Moment hierarchy for the spin-1/2 XY model in a field on the trellis lattice, J = (1, 0.5, 1), h = 1.5

Spins 1/2 with Pauli matrices X, Y, Z sit on the infinite trellis lattice (3³.4²). Its 2D cell has two sites (A1, A2), and A1(1,0) is A1 shifted by (1,0) cells. Each cell's five bonds form three symmetry classes:
class 1, J₁ = 1: A1–A1(1,0), A2–A2(1,0) (making chains)
class 2, J₂ = 0.5: A1–A2, A1–A2(1,0) (making chains)
class 3, J₃ = 1: A1–A2(0,1) (making dimers)
H = Σ J (XᵢXⱼ + YᵢYⱼ) − h Σ Zᵢ counts each bond once, with h = 1.5. Bound the ground-state energy per site, e.

Bounds and proved ranges are rounded outwards (lower ends down, upper ends up), and a tiny safety margin can shift even round values. Gaps and percentages come from the printed numbers.

Let t₁, t₂, t₃ be the means of ⟨XX + YY⟩ over each class and m that of ⟨Z⟩ over the sites. Then e = t₁ + 0.5 t₂ + 0.5 t₃ − 1.5 m. Averaged over spin rotations about z, a bond has ⟨XX⟩ = ⟨YY⟩ = t/2. Squares give a first bound. Products are symmetrized, so that anticommuting strings cancel, and a string outside H is bounded by ±1.
Call A1 site 0 and A1(1,0), A1(−1,0), A2, A2(1,0), A2(0,1) sites 1 to 5, with T₁ = X₀X₁+X₀X₂+Y₀Y₁+Y₀Y₂, T₂ = X₀X₃+X₀X₄+Y₀Y₃+Y₀Y₄, T₃ = X₀X₅+Y₀Y₅ and T₄ = Z₀. For V = −2.09 − 0.33 T₁ − 0.14 T₂ − 0.33 T₃ + T₄,
  0 ≤ V² = 4.3681 + 1.3794 T₁ + 0.5852 T₂ + 1.3794 T₃ − 4.18 T₄ + 0.1089 T₁² + 0.0924 T₁T₂ + 0.2178 T₁T₃ − 0.66 T₁T₄ + 0.0196 T₂² + 0.0924 T₂T₃ − 0.28 T₂T₄ + 0.1089 T₃² − 0.66 T₃T₄ + T₄².
On average T₁ = 2t₁, T₂ = 2t₂, T₃ = t₃, T₄ = m, T₁² ≤ 12, T₁T₂ ≤ 4 + 2t₂, T₁T₃ ≤ 4, T₁T₄ = 0, T₂² ≤ 8 + 2t₁, T₂T₃ ≤ 4, T₂T₄ = 0, T₃² ≤ 4, T₃T₄ = 0 and T₄² = 1, so 2.798 t₁ + 1.3552 t₂ + 1.3794 t₃ − 4.18 m ≥ −8.8777.
Multiplying by 0.3574 gives e ≥ −3.17289 + R, with the remainder R = −0.000006 t₁ + 0.01566 t₂ + 0.00701 t₃ − 0.00607 m (rounded away from zero). Since t₁ ≤ 2, t₂ ≥ −2, t₃ ≥ −2 and m ≤ 1, R ≥ −0.05143. So e ≥ −3.2244.

Any state bounds e from above. These repeat a unit along the given cell vectors, perhaps with commuting or disjoint gates on top, so that interval arithmetic can evaluate them on the infinite lattice.
optimized unit | repeated by | e ≤
22 unentangled spins | (5,−1) (1,2) | −1.8962
four spins with 10 commuting gates exp(−iθSᶻSᶻ), one a bond, in local axes | (2,0) (1,−1) | −1.9782
one 16-site cluster | (3,1) (2,−2) | −2.0080
one 16-site cluster joined by three 4-site and one 3-site gate | (3,1) (2,−2) | −2.0213

The matrix ⟨P†Q⟩ over any list of operators is positive semidefinite in every state. A ground state averaged over symmetries keeps its energy, so entries can be equated under translations and 4 point operations, and many vanish or coincide by spin symmetries and time reversal. Optimizing over the remaining entries, or moments, is a semidefinite program, whose dual certificate is verified in interval arithmetic. The list is centred on A1, with 1 included, and reach is the sum of an operator's sites' distances from the centre, in bonds. For example, with A1, A1(1,0), A2, A2(0,1) as sites 0 to 3, the matrix's real part includes
P \ Q | X₀ | X₁ | X₂ | iZ₀Y₂ | iZ₀Y₃
X₀ | 1 | (1/2)t₁ | (1/2)t₂ | (1/2)t₂ | (1/2)t₃
X₁ | (1/2)t₁ | 1 | ⟨X₁X₂⟩ | 0 | 0
X₂ | (1/2)t₂ | ⟨X₁X₂⟩ | 1 | −⟨Z₀Z₂⟩ | 0
iZ₀Y₂ | (1/2)t₂ | 0 | −⟨Z₀Z₂⟩ | 1 | ⟨Y₂Y₃⟩
iZ₀Y₃ | (1/2)t₃ | 0 | 0 | ⟨Y₂Y₃⟩ | 1

rung | operators added (how many) | moments | e ≥ | relative gap to −2.0213 | uncertified t₁, t₂, t₃, m | seconds
1 | X, Y, Z to reach 1 (18); H's own bond strings to reach 1 (10) | 24 | −2.4536 | 21% | −1.18, −0.20, −1.23, 0.38 | <0.1
2 | X, Y, Z to reach 2 (48); H's own bond strings to reach 2 (16) | 85 | −2.4476 | 21% | −1.18, −0.22, −1.24, 0.36 | <0.1
3 | other Pauli strings on bonds to reach 2 (56) | 189 | −2.2004 | 8.9% | −1.02, −0.14, −1.08, 0.38 | <0.1
4 | products of spins two steps apart to reach 2 (153) | 675 | −2.1326 | 5.5% | −1.00, −0.12, −1.07, 0.36 | 0.4
5 | three-spin products to reach 2 (270) | 756 | −2.1190 | 4.8% | −0.99, −0.10, −1.04, 0.37 | 1
6 | X, Y, Z to reach 5 (228); H's own bond strings to reach 3 (44); other Pauli strings on bonds to reach 4 (196) | 6768 | −2.0871 | 3.3% | −0.95, −0.11, −1.02, 0.38 | 83
Three-spin products live on connected triples.

Starting from rung 5's −2.1190, each group of operators is either dropped or extended by one shell, and the extensions' gains were used to choose rung 6:
operators | e ≥ if dropped | next reach (how many) | moments | e ≥ if extended
X, Y, Z | −2.1195 | 3 (93) | 1758 | −2.1058
H's own bond strings | −2.1190 | 3 (44) | 1202 | −2.1174
other Pauli strings on bonds | −2.1207 | 3 (154) | 2015 | −2.1138
products of spins two steps apart | −2.1431 | 3 (261) | 2100 | −2.1163
three-spin products | −2.1326 | not run | – | –
Dropping products of spins two steps apart costs most, 0.0241 or 25% of that rung's gap. Of the extensions that were run, that of X, Y, Z gains most, 0.0132 or 14% of that rung's gap. Adding other Pauli strings on bonds gained 0.2472 at first, but only 0.0017 of that is lost by dropping them now.

Rung 6 raises the −3.2244 worked out above to −2.0871, with a separate certificate that isn't printed. So −2.0871 ≤ e ≤ −2.0213, which is 0.1251 to 0.1909 below the unentangled state's −1.8962. Diagonalizing 16 sites with periods (4,0) (1,−2) gives an uncertified −2.0756. Minimizing and maximizing a mean under rung 5 and e ≤ −2.0213 bounds it too.
symmetry-averaged mean | rung 6, uncertified | best trial state | proved range
t₁ | −0.952 | −0.925 | −1.227 to −0.668
t₂ | −0.106 | −0.019 | −0.316 to 0.098
t₃ | −1.018 | −0.971 | not run
m | 0.382 | 0.401 | 0.140 to 0.610
XX on A1–A2(1,1) (2 steps) | 0.424 | not run | 0.281 to 0.547
XX on A1–A2(−1,0) (2 steps) | 0.114 | not run | −0.159 to 0.381
XX on A1–A2(2,1) (3 steps) | −0.345 | not run | −0.574 to −0.036
XX on A1–A1(1,1) (3 steps) | −0.109 | not run | not run
XX on A1–A1(2,1) (4 steps) | 0.167 | not run | not run

At other values of h, rung 5 and a state with commuting gates, its repeating unit and angles chosen afresh for each row, give these bounds, beside the rung's uncertified means:
h | e ≥ | e ≤ | relative gap | t₁ | t₂ | t₃ | m | XX on A1–A2(1,1)
0 | −1.8625 | −1.6815 | 11% | −1.17 | −0.13 | −1.26 | 0.00 | 0.47
0.5 | −1.8838 | −1.7141 | 9.9% | −1.16 | −0.13 | −1.23 | 0.10 | 0.48
1 | −1.9677 | −1.8110 | 8.7% | −1.10 | −0.11 | −1.15 | 0.23 | 0.47
2 | −2.3408 | −2.2240 | 5.3% | −0.83 | −0.08 | −0.88 | 0.51 | 0.40
2.5 | −2.6386 | −2.5595 | 3.1% | −0.60 | −0.05 | −0.63 | 0.68 | 0.30
3.5 | −3.5001 | −3.4999 | 0.0057% | 0.00 | 0.00 | 0.00 | 1.00 | 0.00